H beside a point charge of −0.25 at a separation of 3: a two-sided bound from Temple's inequality, and the terms that raise the lower bound

An electron moves around two fixed point charges on the z axis: A, of charge 1, at z = −1.5, and B, of charge −0.25, at z = 1.5. Its distances are a from A and b from B. E is the ground-state energy. In atomic units, without the constant Coulomb energy between A and B,
  H = −∇²/2 + V, with V = 1/(4b) − 1/a.
The task is to bound E from both sides, without a basis set. Proved bounds are rounded outwards at each step, starting from unrounded values. The window and the final percentages come from the printed energies, and a number after “at most” is rounded up.

Use the prolate spheroidal coordinates λ = (a + b)/3 and μ = (a − b)/3, and let p = λ² − μ², so that λ ≥ 1, −1 ≤ μ ≤ 1 and V = 5μ/(6p) − λ/(2p). The lowest state is unique and has no nodes, so it is a function of λ and μ. With Δ = ∇²,
  |∇λ|² = 4(λ² − 1)/(9p), |∇μ|² = 4(1 − μ²)/(9p), ∇λ·∇μ = 0, Δλ = 8λ/(9p), Δμ = −8μ/(9p).

Let E₁ be the next level among states of this form, or the start of their continuum if there is none. On these states (H − E)(H − E₁) ≥ 0, as no level lies between. For a trial state with mean ⟨H⟩ < E₁ and variance σ² = ⟨H²⟩ − ⟨H⟩², that gives
  ⟨H⟩ − σ²/(E₁ − ⟨H⟩) ≤ E ≤ ⟨H⟩ (Temple's inequality).
E₁ may be replaced by a proved lower bound that is still above ⟨H⟩, but not by a variational estimate, which is too high. So first bound E₁ from below.

Leaving out the nonnegative term 1/(4b) can only lower each level. What is left is K = −∇²/2 − 1/a. This is hydrogen-like, with levels −1/(2n²), and among all states with this angular momentum about the axis there is one with n = 1 below those with n = 2. This proves E₁ ≥ −0.125.

So use E₁ ≥ −0.125. Now take ψ = P exp(−S). For any function g,
  H(g exp(−S)) = (Wg + ∇S·∇g − Δg/2) exp(−S), with W = V + ΔS/2 − |∇S|²/2.
The variance is the mean square of Hψ/ψ − ⟨H⟩, the deviation of the local energy. Each round shows how much of it lies in a few regions, but chooses its term by scanning a fixed list of 19 terms for P and 3 for S, with S limited to three terms in all. A constant in a denominator is tried at two values, and the better is used. Terms are ranked by the lower bound that they give. The best term, one of the next four, the one with the lowest ⟨H⟩ and a few drawn at random are shortlisted and optimized more thoroughly, and the best of them is kept. A large variational calculation, which is no part of the proof, is done first to set the regions and the constants, to measure gains and to judge when to stop.
The tables below are only computed. Those of the shortlists use unrounded values, and leave out near-ties with the best. For each state that is kept, P is optimized again after S is rounded, and ⟨H⟩ and σ² are enclosed by quadrature with rigorous error bounds.

Start with S = 1.45λ + 1.56μ and P = 1. The local energy is
  W = −841(λ² − 1)/(1800p) − 0.5408(1 − μ²)/p + 13λ/(90p) + 0.14μ/p,
so its mean and variance follow from those of its terms, which are shown rounded:
  term | mean | covariances with the terms so far
  (λ² − 1)/p | 0.679194 | 0.067407
  (1 − μ²)/p | 0.320806 | −0.067407, 0.067407
  λ/p | 0.984832 | −0.05933, 0.05933, 0.57202
  μ/p | −0.500457 | 0.02656, −0.02656, −0.54691, 0.55914
Then ⟨H⟩ ≈ −0.418637 and σ² ≤ 4.26×10⁻⁴. Temple's correction is at most 4.26×10⁻⁴/0.293 ≤ 0.00146, which proves −0.42010 ≤ E ≤ −0.41863.

Round 1. Of five regions, which may overlap, those with the most variance are:
  region | probability | share of σ² | mean deviation there
  a < 0.5 | 8% | 6% | within ±0.0005
  b < 2 | 5% | 81% | 0.044
  μ > −0.1 | 8% | 83% | 0.035
With S = αλ + βμ, some shortlisted terms for P have these values of ∇S·∇g − Δg/2:
  g = λ³: (12λ − 12αλ² − 24λ³ + 12αλ⁴)/(9p)
  g = μ⁵: (−40μ³ + 20βμ⁴ + 60μ⁵ − 20βμ⁶)/(9p)
  g = 1/(3 + λ): (4α(1 − λ²)/(3 + λ)² + 4λ/(3 + λ)² + 4(1 − λ²)/(3 + λ)³)/(9p)
  g = λμ²: (4λ(2μ² − 1) + 8βλ(μ − μ³) + 4αμ²(λ² − 1))/(9p)
With all the parameters optimized again for each shortlisted term:
  term | its coefficient | ⟨H⟩ | σ² | lower bound
  λ³ in P | 0.0039 | −0.4186057 | 4.15×10⁻⁴ | −0.42002
  μ² in S | 0.068 | −0.4188803 | 9.44×10⁻⁵ | −0.419202
  μ⁵ in P | 0.010 | −0.4187584 | 3.29×10⁻⁴ | −0.419877
  1/(3 + λ) in P | 3.1 | −0.4186702 | 3.97×10⁻⁴ | −0.42002
  λμ² in P | −0.043 | −0.4188090 | 1.77×10⁻⁴ | −0.419412
Keep μ² in S. Rounded, S = 1.455λ + 1.67μ + 0.07μ² and P = 1.
Then ⟨H⟩ ≈ −0.4188792 and σ² ≤ 9.51×10⁻⁵. Temple's correction is at most 9.51×10⁻⁵/0.293 ≤ 3.25×10⁻⁴, which proves −0.419205 ≤ E ≤ −0.418879.

Round 2. Of five regions, which may overlap, those with the most variance are:
  region | probability | share of σ² | mean deviation there
  b < 2 | 5% | 50% | −0.005
  λ > 2.51 | 7% | 15% | −0.014
  μ > −0.1 | 7% | 50% | −0.005
With S = αλ + βμ + γμ², some shortlisted terms for P have these values of ∇S·∇g − Δg/2:
  g = λ: (4α(λ² − 1) − 4λ)/(9p)
  g = 1/λ: (4/λ³ + 4α/λ² − 4α)/(9p)
  g = λμ²: (4λ(2μ² − 1) + 8βλ(μ − μ³) + 16γλ(μ² − μ⁴) + 4αμ²(λ² − 1))/(9p)
  g = 1/λ²: (12/λ⁴ + 8α/λ³ − 4/λ² − 8α/λ)/(9p)
  g = λ²: (4 − 8αλ − 12λ² + 8αλ³)/(9p)
  g = μ³: (12(2μ³ − μ) + 12β(μ² − μ⁴) + 24γ(μ³ − μ⁵))/(9p)
With all the parameters optimized again for each shortlisted term:
  term | its coefficient | ⟨H⟩ | σ² | lower bound
  λ in P | no gain (meaning under about 1% of what is left to gain)
  1/λ in P | 0.040 | −0.4189327 | 6.31×10⁻⁵ | −0.419147
  λμ² in P | no gain
  1/λ² in P | 0.015 | −0.4189283 | 6.56×10⁻⁵ | −0.419151
  λ² in P | 0.019 | −0.4189246 | 6.49×10⁻⁵ | −0.419145
  μ³ in P | −0.037 | −0.4188992 | 3.79×10⁻⁵ | −0.419028
Keep μ³ in P, although 1/λ in P gives a lower ⟨H⟩. Rounded, S = 1.455λ + 1.674μ + 0.12μ² and P = 1 − 0.038μ³.
Then ⟨H⟩ ≈ −0.4188988 and σ² ≤ 3.81×10⁻⁵. Temple's correction is at most 3.81×10⁻⁵/0.293 ≤ 1.31×10⁻⁴, which proves −0.419030 ≤ E ≤ −0.418898.

Round 3. Of five regions, which may overlap, those with the most variance are:
  region | probability | share of σ² | mean deviation there
  b < 2 | 5% | 14% | −0.001
  λ > 2.51 | 7% | 37% | −0.014
  μ > −0.1 | 7% | 18% | −0.0029
With S = αλ + βμ + γμ², some shortlisted terms for P have these values of ∇S·∇g − Δg/2:
  g = λ³: (12λ − 12αλ² − 24λ³ + 12αλ⁴)/(9p)
  g = 1/(3 + λ): (4α(1 − λ²)/(3 + λ)² + 4λ/(3 + λ)² + 4(1 − λ²)/(3 + λ)³)/(9p)
  g = λ²μ²: (4(μ² − λ²) + 8α(λ³μ² − λμ²) + 8β(λ²μ − λ²μ³) + 16γ(λ²μ² − λ²μ⁴))/(9p)
  g = μ²: (−4 + 8βμ + 12μ² + 16γμ² − 8βμ³ − 16γμ⁴)/(9p)
With all the parameters optimized again for each shortlisted term:
  term | its coefficient | ⟨H⟩ | σ² | lower bound
  λ³ in P | 0.0030 | −0.41893754 | 1.71×10⁻⁵ | −0.4189957
  1/(3 + λ) in P | 2.4 | −0.41895459 | 8.95×10⁻⁶ | −0.4189850
  λ²μ² in P | 0.0030 | −0.41890634 | 3.44×10⁻⁵ | −0.4190233
  μ² in P | −0.21 | −0.41889818 | 3.08×10⁻⁵ | −0.4190028
  1/λ in P | 0.036 | −0.41894910 | 1.16×10⁻⁵ | −0.4189887
Keep 1/(3 + λ) in P. Rounded, S = 1.37λ + 1.676μ + 0.12μ² and P = 1 − 0.058μ³ + 2.3/(3 + λ).
Then ⟨H⟩ ≈ −0.41895478 and σ² ≤ 9.05×10⁻⁶. Temple's correction is at most 9.05×10⁻⁶/0.293 ≤ 3.09×10⁻⁵, which proves −0.4189857 ≤ E ≤ −0.4189547.

Round 4. Of five regions, which may overlap, those with the most variance are:
  region | probability | share of σ² | mean deviation there
  a < 0.5 | 8% | 10% | −0.0015
  b < 2 | 5% | 70% | −0.003
  μ > −0.1 | 7% | 71% | −0.0037
With S = αλ + βμ + γμ², some shortlisted terms for P have these values of ∇S·∇g − Δg/2:
  g = 1/(1 + λ): (4α(1 − λ²)/(1 + λ)² + 4λ/(1 + λ)² + 4(1 − λ²)/(1 + λ)³)/(9p)
  g = μ⁴: (8(5μ⁴ − 3μ²) + 16β(μ³ − μ⁵) + 32γ(μ⁴ − μ⁶))/(9p)
With all the parameters optimized again for each shortlisted term:
  term | its coefficient | ⟨H⟩ | σ² | lower bound
  λ² in P | no gain
  1/(1 + λ) in P | 0.15 | −0.41895499 | 8.67×10⁻⁶ | −0.4189845
  μ⁴ in P | −0.024 | −0.41895626 | 2.17×10⁻⁶ | −0.4189636
  1/(1 + λ − μ) in P | −0.19 | −0.41895379 | 6.56×10⁻⁶ | −0.4189761
Keep μ⁴ in P. Rounded, S = 1.37λ + 1.666μ + 0.114μ² and P = 1 − 0.087μ³ + 2.36/(3 + λ) − 0.024μ⁴.
Then ⟨H⟩ ≈ −0.418956283 and σ² ≤ 2.19×10⁻⁶. Temple's correction is at most 2.19×10⁻⁶/0.293 ≤ 7.48×10⁻⁶, which proves −0.41896377 ≤ E ≤ −0.41895628.

Round 5. Of five regions, which may overlap, those with the most variance are:
  region | probability | share of σ² | mean deviation there
  a < 0.5 | 8% | 15% | 0.0012
  b < 2 | 5% | 48% | 0.0002
  μ > −0.1 | 7% | 48% | −0.0003
With S = αλ + βμ + γμ², some shortlisted terms for P have these values of ∇S·∇g − Δg/2:
  g = μ⁵: (20(3μ⁵ − 2μ³) + 20β(μ⁴ − μ⁶) + 40γ(μ⁵ − μ⁷))/(9p)
  g = μ/λ: (4μ/λ³ + 4αμ/λ² + 4β/λ + 4μ/λ + 8γμ/λ − 4αμ − 4βμ²/λ − 8γμ³/λ)/(9p)
  g = μ: (4β + 4μ + 8γμ − 4βμ² − 8γμ³)/(9p)
  g = μ²/λ: (−4/λ + 4μ²/λ³ + 4αμ²/λ² + 8βμ/λ + 12μ²/λ + 16γμ²/λ − 4αμ² − 8βμ³/λ − 16γμ⁴/λ)/(9p)
With all the parameters optimized again for each shortlisted term:
  term | its coefficient | ⟨H⟩ | σ² | lower bound
  μ⁵ in P | −0.015 | −0.418956702 | 5.95×10⁻⁷ | −0.41895873
  λ³ in P | no gain
  1/(5 + λ − μ) in P | −1.7 | −0.418956511 | 1.47×10⁻⁶ | −0.41896152
  μ/λ in P | −0.012 | −0.418956994 | 1.40×10⁻⁶ | −0.41896176
  λ in P | 0.17 | −0.418956990 | 1.29×10⁻⁶ | −0.41896137
  μ in P | 0.068 | −0.418956681 | 1.89×10⁻⁶ | −0.41896311
  μ²/λ in P | 0.0091 | −0.418956907 | 1.54×10⁻⁶ | −0.41896213
Keep μ⁵ in P, although μ/λ in P gives a lower ⟨H⟩. Rounded, S = 1.367λ + 1.664μ + 0.104μ² and P = 1 − 0.0784μ³ + 2.47/(3 + λ) − 0.043μ⁴ − 0.0152μ⁵.
Then ⟨H⟩ ≈ −0.418956765 and σ² ≤ 5.83×10⁻⁷. Temple's correction is at most 5.83×10⁻⁷/0.293 ≤ 1.99×10⁻⁶, which proves −0.41895876 ≤ E ≤ −0.41895676.
The last table's best bound is within the search's tolerance of the large calculation's E, so stop here.

The window is 2.0×10⁻⁶ wide, at most 4.8×10⁻⁶ of the binding energy below the continuum at 0. The large variational calculation gives E ≈ −0.41895729 and E₁ ≤ −0.085 (computed). So 74% of the window lies below E, and a better bound on E₁ could cut Temple's correction by at most 12%.